The fourth electron miniband of a nonpolar GaN/AlGaN superlattice with seven layers in 10 nm

At zero in-plane momentum, an electron's envelope u(z) has H = −(d/dz) p (d/dz) + V, with p = (38.1/m) meV nm² for a relative mass m. These model layers repeat without end:

layer | material | d (nm) | V (meV) | m
1 | Al0.5Ga0.5N | 0.5 | 850 | 0.26
2 | GaN | 2 | 0 | 0.2
3 | Al0.1Ga0.9N | 0.5 | 160 | 0.21
4 | Al0.5Ga0.5N | 1 | 850 | 0.26
5 | GaN | 3 | 0 | 0.2
6 | Al0.5Ga0.5N | 0.5 | 850 | 0.26
7 | GaN | 2.5 | 0 | 0.2

Enclose miniband 4 for all Bloch vectors, in meV.

All bounds are rounded outwards (lower ones down, upper ones up). Widths, gaps and percentages come from the printed bounds.

A free (Neumann) cut lets u jump, so it can only lower the levels. A hard (Dirichlet) one forces u = 0, and can only raise them. Neither leaves any dependence on the Bloch vector. Cutting all seven interfaces leaves boxes with levels V + p(jπ/d)², from j = 0 if free and j = 1 if hard. Here p ≈ 146.538, 190.50, 181.429, 146.538, 190.50, 146.538, 190.50 and pπ²/d² ≈ 5785.1, 470.04, 7162.5, 1446.3, 208.91, 5785.1, 300.83. Rounded outwards, the free levels start 0, 0, 0, 160, 208 and the hard ones 209, 301, 471, 836, 1204.

Cutting through the middles of layers 1, 4 and 6 leaves three wells.

between layers | lowest free levels ≥ | lowest hard levels ≤
1 and 4 | 125.9, 506.8 | 195.5, 762.4
4 and 6 | 88.8, 368.0, 840.4 | 134.5, 539.6, 1217.4
6 and 1 | 97.7, 438.1 | 198.5, 797.9

Sorted, these put miniband 4 in [368.0, 539.6] and miniband 5 above 438.1, which doesn't separate them.

Each level is certified by a count. A layer's solution with end values u and w gives ⟨H − E⟩ = a(u² + w²) − 2buw, where q = √(|E − V|/p), a = pq cot qd and b = pq/sin qd (hyperbolic if E < V). Adding these forms gives an exact Schur complement, a cyclic matrix in which neighbouring interfaces couple by −b (the last by +b if u is antiperiodic). So the levels below E number Σ ⌊qd/π⌋, over layers with E > V, plus that matrix's negative pivots (Wittrick–Williams).

By Floquet theory the bottom of miniband 4 is the fourth antiperiodic level. At E = 410.3, with p and q unrounded in the later columns:

layer | E − V | q | qd | a | b
1 | −439.7 | 1.7322 | 0.866 | 362.94 | 259.41
2 | 410.3 | 1.4676 | 2.935 | −1335.09 | 1364.05
3 | 250.3 | 1.1746 | 0.587 | 320.15 | 384.59
4 | −439.7 | 1.7322 | 1.732 | 270.24 | 92.70
5 | 410.3 | 1.4676 | 4.403 | 89.44 | −293.53
6 | −439.7 | 1.7322 | 0.866 | 362.94 | 259.41
7 | 410.3 | 1.4676 | 3.669 | 480.05 | −555.53

From the interface before layer 1, the diagonal is 842.99, −972.15, −1014.94, 590.39, 359.68, 452.38, 842.99 and the corner entry −555.53. These rounded entries have pivots 843, −1052, 754, 394, 338, 197, 0.56, of the same signs as the exact ones, so the count is 2 + 1 = 3 and the bottom is above 410.3.

The top of miniband 4 is the fourth periodic level. At E = 426.7:

layer | E − V | q | qd | a | b
1 | −423.3 | 1.6996 | 0.850 | 360.4482 | 260.5632
2 | 426.7 | 1.4966 | 2.993 | −1907.9096 | 1929.0945
3 | 266.7 | 1.2124 | 0.606 | 317.2785 | 386.0734
4 | −423.3 | 1.6996 | 1.700 | 266.2694 | 94.1788
5 | 426.7 | 1.4966 | 4.490 | 64.5060 | −292.3138
6 | −423.3 | 1.6996 | 0.850 | 360.4482 | 260.5632
7 | 426.7 | 1.4966 | 3.742 | 416.7612 | −504.9517

From the interface before layer 1, the diagonal is 777.2094, −1547.4614, −1590.6311, 583.5479, 330.7754, 424.9542, 777.2094 and the corner entry 504.9517. These rounded entries have pivots 777, −1635, 686, 366, 307, 146, −0.019, of the same signs as the exact ones, so the count is 2 + 2 = 4 and the top is below 426.7.

Bisecting on the same count gives the levels for each choice of cut:

cut at | bottom ≥ | top ≤ | excess over the last row's width | time
every interface | 160 | 836 | 4037% | –
every barrier | 368.0 | 539.6 | 950% | 0.5 s
middle of layer 1 only | 404.9 | 432.7 | 70% | 95 ms on average
middle of layer 2 only | 215 | 505 | 1675% | –
middle of layer 3 only | 410.36 | 427.01 | 1.9% | –
middle of layer 4 only | 401.2 | 439.3 | 133% | –
middle of layer 5 only | 185 | 437 | 1442% | –
middle of layer 6 only | 386 | 495 | 567% | –
middle of layer 7 only | 191 | 497 | 1773% | –
no cut | 410.36 | 426.70 | – | 81 ms

The free cut in layer 6 loses about 24 at the bottom. Adding γu² just after it and subtracting γu² just before it changes nothing in the uncut crystal, but makes the bound 401.89 at γ = −55, 410.35 at γ = −110 and 350.03 at γ = −220 meV nm. These γ are chosen from the uncut crystal's edge state, as about half, once and twice its p(du/dz)/u ≈ −111 there.

With no cut, the bottom is also at most 410.37 and the top at least 426.69, so the width lies in [16.32, 16.34]. Miniband 3 ends in [183.73, 183.74], so the gap below lies in [226.62, 226.64]. Miniband 5 starts in [526.74, 526.75], so the gap above lies in [100.04, 100.06].